Bound states of a network with five attractive vertices and one lead

The wires are AB, AC, AD, DE, DF, EF, EG, EH, GH, GI, GJ, IK, JL, KM, KN of length 1. A half-infinite lead starts at L. A continuous ψ has the energy ∫ψ′² + Σαψ(vertex)², with α = −1 at H and J; α = −1/2 at F, I and L; α = 0 at B, C, D, E, K and N; α = 1 at A and M; α = 2 at G. Count the levels λ = −κ² below the continuum, and bound them.

Bounds on λ and κ are rounded outwards (lower ones down, upper ones up), and for the supersolution κ coth κℓ is rounded down and κ/sinh κℓ up. Percentages and factors come from the printed bounds, and are rounded up.

For given vertex values, named after the vertices, the least energy is approached with ψ linear on the wires and nearly constant on the leads:

4A² + B² + C² + 3D² + 4E² + 3F²/2 + 6G² + H² + 3I²/2 + J² + 3K² + L²/2 + 2M² + N² − 2AB − 2AC − 2AD − 2DE − 2DF − 2EF − 2EG − 2EH − 2GH − 2GI − 2GJ − 2IK − 2JL − 2KM − 2KN
= (B − A)² + (C − A)² + 2(A − D/2)² + (1/2)(L − 2J)² − (J + G)² + 2(M − K/2)² + (N − K)² + (3/2)(K − 2I/3)² + (5/6)(I − 6G/5)² + (5/2)(D − 2E/5 − 2F/5)² + (11/10)(F − 14E/11)² + (20/11)(E − 11G/20 − 11H/20)² + (21/4)(G − 31H/105)² − (4/525)H².

With two negative squares, there are exactly two negative levels.

Cutting every wire at its midpoint lowers all levels, and forcing ψ = 0 at a vertex's neighbours raises the lowest. Either way, each attractive vertex is left at the centre of a star, whose κ solves one equation.

vertex | cut star | pinned star
F, I | κ[2 tanh(κ/2)] = 1/2, κ ≤ 0.723 | unbound: Σ1/ℓ = 2 ≥ 1/2
H, J | κ[2 tanh(κ/2)] = 1, κ ≤ 1.044 | unbound: Σ1/ℓ = 2 ≥ 1
L | κ[1 + tanh(κ/2)] = 1/2, κ ≤ 0.416 | unbound: Σ1/ℓ = 1 ≥ 1/2

So λ₁ ≥ −1.09. No pinned star binds, though the network does.

For given vertex values, the least energy plus κ²∫ψ² is a quadratic form. Its matrix Q has the diagonal α + κ×(leads) + Σκ coth κℓ and the off-diagonals −κ/sinh κℓ. At κ = 0.5, (κ coth κℓ, κ/sinh κℓ) is (1.081, 0.960) for ℓ = 1. Rounded down and applied to (9, 8, 8, 21, 30, 30, 32, 52, 27, 100, 14, 89, 7, 13), Q gives

A: 4.243×9 − 0.960×(8 + 8 + 21) = 2.667
B: 1.081×8 − 0.960×9 = 0.008
C: 1.081×8 − 0.960×9 = 0.008
D: 3.243×21 − 0.960×(9 + 30 + 30) = 1.863
E: 4.324×30 − 0.960×(21 + 30 + 32 + 52) = 0.12
F: 1.662×30 − 0.960×(21 + 30) = 0.9
G: 6.324×32 − 0.960×(30 + 52 + 27 + 100) = 1.728
H: 1.162×52 − 0.960×(30 + 32) = 0.904
I: 1.662×27 − 0.960×(32 + 14) = 0.714
J: 1.162×100 − 0.960×(32 + 89) = 0.04
K: 3.243×14 − 0.960×(27 + 7 + 13) = 0.282
L: 1.081×89 − 0.960×100 = 0.209
M: 2.081×7 − 0.960×14 = 1.127
N: 1.081×13 − 0.960×14 = 0.613

Such a positive vector with no negative row (a supersolution) makes Q positive semidefinite, so λ₁ ≥ −0.25. In general Q has one negative pivot for each level below −κ². Take the pivots from A to N.

At κ = 0.49 they are 4.24, 0.861, 0.806, 2.87, 3.99, 0.924, 5.98, 0.542, 1.42, 0.885, 2.56, 0.013, 1.40, 0.068, and at 0.489 the negative one is N's −0.20, so −0.24010 ≤ λ₁ ≤ −0.23912.
At κ = 0.0178 they are 4.00, 0.750, 0.667, 2.50, 3.60, 0.556, 5.45, 0.010, −6.50, 2.85, 2.62, 0.095, 1.33, 0.00078, and at 0.0177 the negative ones are I's −6.5 and N's −0.00017, so −0.0003169 ≤ λ₂ ≤ −0.0003132.

Against those upper bounds, κ² of the deepest cut stars overstates the binding energies by at most a factor of 4.6 and a factor of 3480, and the supersolution, with κ set just above the numerical ground state's, overstates the first by at most 4.6%.